Glauber dynamics of a lattice gas on the stack of kagome layers

Every site of the stack of kagome layers (each site has 4 in-plane bonds and 2 interlayer bonds) has a particle (●) or none (○). A configuration's weight has a factor 1/3 per in-plane bond with both ends occupied, 3/2 per interlayer bond with both ends occupied and 3 per particle. At rate 1 each site is redrawn given the rest. Bound the generator's least nonzero decay rate Δ, for all large periodic systems whose sides are multiples of 6 cells.

All bounds and ranges are rounded outwards (lower limits down, upper ones up). The percentage width comes from the printed bounds.

Dobrushin's bound. A one-site difference between two coupled copies heals at rate 1. It spreads to a neighbour no faster than its influence, the total variation by which it changes that neighbour's law. So Δ ≥ 1 − Σ influence. Throughout, outside neighbours are treated as independent, even if shared or adjacent, which only adds cases. A site's law, as one neighbour (the partner) changes, with one row for each value of its odds:
other neighbours | odds ●:○ without the partner | P(●) if the partner is ●, ○ | influence
in-plane bond (largest only):
in-plane ●●○, interlayer ●● | 3:4 | 1/5, 3/7 | 8/35
in-plane ●●○, interlayer ●○ | 1:2 | 1/7, 1/3 | 4/21
in-plane ●○○, interlayer ●● | 9:4 | 3/7, 9/13 | 24/91
in-plane ●○○, interlayer ●○ | 3:2 | 1/3, 3/5 | 4/15
in-plane ●○○, interlayer ○○ | 1:1 | 1/4, 1/2 | 1/4
in-plane ○○○, interlayer ●● | 27:4 | 9/13, 27/31 | 72/403
in-plane ○○○, interlayer ●○ | 9:2 | 3/5, 9/11 | 12/55
in-plane ○○○, interlayer ○○ | 3:1 | 1/2, 3/4 | 1/4
interlayer bond (largest only):
in-plane ●●●○, interlayer ● | 1:6 | 1/5, 1/7 | 2/35
in-plane ●●●○, interlayer ○ | 1:9 | 1/7, 1/10 | 3/70
in-plane ●●○○, interlayer ● | 1:2 | 3/7, 1/3 | 2/21
in-plane ●●○○, interlayer ○ | 1:3 | 1/3, 1/4 | 1/12
in-plane ●○○○, interlayer ● | 3:2 | 9/13, 3/5 | 6/65
in-plane ●○○○, interlayer ○ | 1:1 | 3/5, 1/2 | 1/10
in-plane ○○○○, interlayer ● | 9:2 | 27/31, 9/11 | 18/341
in-plane ○○○○, interlayer ○ | 3:1 | 9/11, 3/4 | 3/44
Here 1 − (4·4/15 + 2·0.1) is −4/15, so it fails.

Pairs. Minus the generator is a sum H of projectors hₓ = 1 − (conditional average over site x), which commute unless adjacent, so H² ≥ H + Σ{h,h′} over bonds. Also {h,h′} ≥ −c(h + h′), with c the two sites' maximal correlation given the rest. The largest distinct values:
bond | their odds without each other | joint weights | c²
in-plane | 3:2, 3:2 | [[3,6], [6,4]] | 24²/(9·10·9·10) = 16/225
interlayer | 1:1, 1:1 | [[3,2], [2,2]] | 2²/(5·4·5·4) = 1/100
So the largest c on each bond equals the largest influence, and this gains nothing on Dobrushin.

Clusters. A semidefinite program shares the products in H² among the bonds and the connected sets of k sites, so that each set's Σb{h,h′} + Σah is ≥ 0 for every boundary. Then Δ ≥ 1 − Σa, summed over the sets that contain a site.
k | shapes | boundary cases | Δ ≥ (each a constant) | Δ ≥ (each a depends on the neighbours) | unknowns in the latter | seconds
2 | 2 | 133 | fails (≈ −0.27) | fails (≈ −0.11) | 44 | 0.1
3 | 4 | 2235 | 0.283 | 0.331 | 241 | 9.7
Without the positive products of non-neighbours, k = 3 gives 0.330.

Upper bound. Δ ≤ ⟨H²⟩/⟨H⟩ for any test function. Take Σεₓuₓ, with u = 1, 0 on ●, ○ and ε having phases in multiples of π/3 whose differences have mean cosine −1/2 on in-plane bonds and 1 on interlayer bonds (averaging over the pattern's symmetric images gives every such bond that mean). With dₓ = hₓuₓ, the ratio is 1 + 2Σ_bonds Re(ε*ε′)⟨dd′⟩/Σ_sites |ε|²⟨d²⟩. Each average lies between its extremes over all boundary conditions of a surrounding patch:
patch | ⟨d²⟩ | ⟨dd′⟩ in-plane | ⟨dd′⟩ interlayer | Δ ≤
12 sites (0.06 s) | 0.126 to 0.217 | 0.0222 to 0.052 | −0.0192 to −0.0071 | 0.730
14 sites (0.09 s) | 0.132 to 0.214 | 0.0231 to 0.0517 | −0.0191 to −0.0074 | 0.715
20 sites (4 s) | 0.148 to 0.209 | 0.0262 to 0.0506 | −0.0184 to −0.0085 | 0.668
Per cell, the last is 1 + (−6·0.0262 − 6·0.0085)/(3·0.209). So 0.331 ≤ Δ ≤ 0.668, a width of 50% of the upper bound.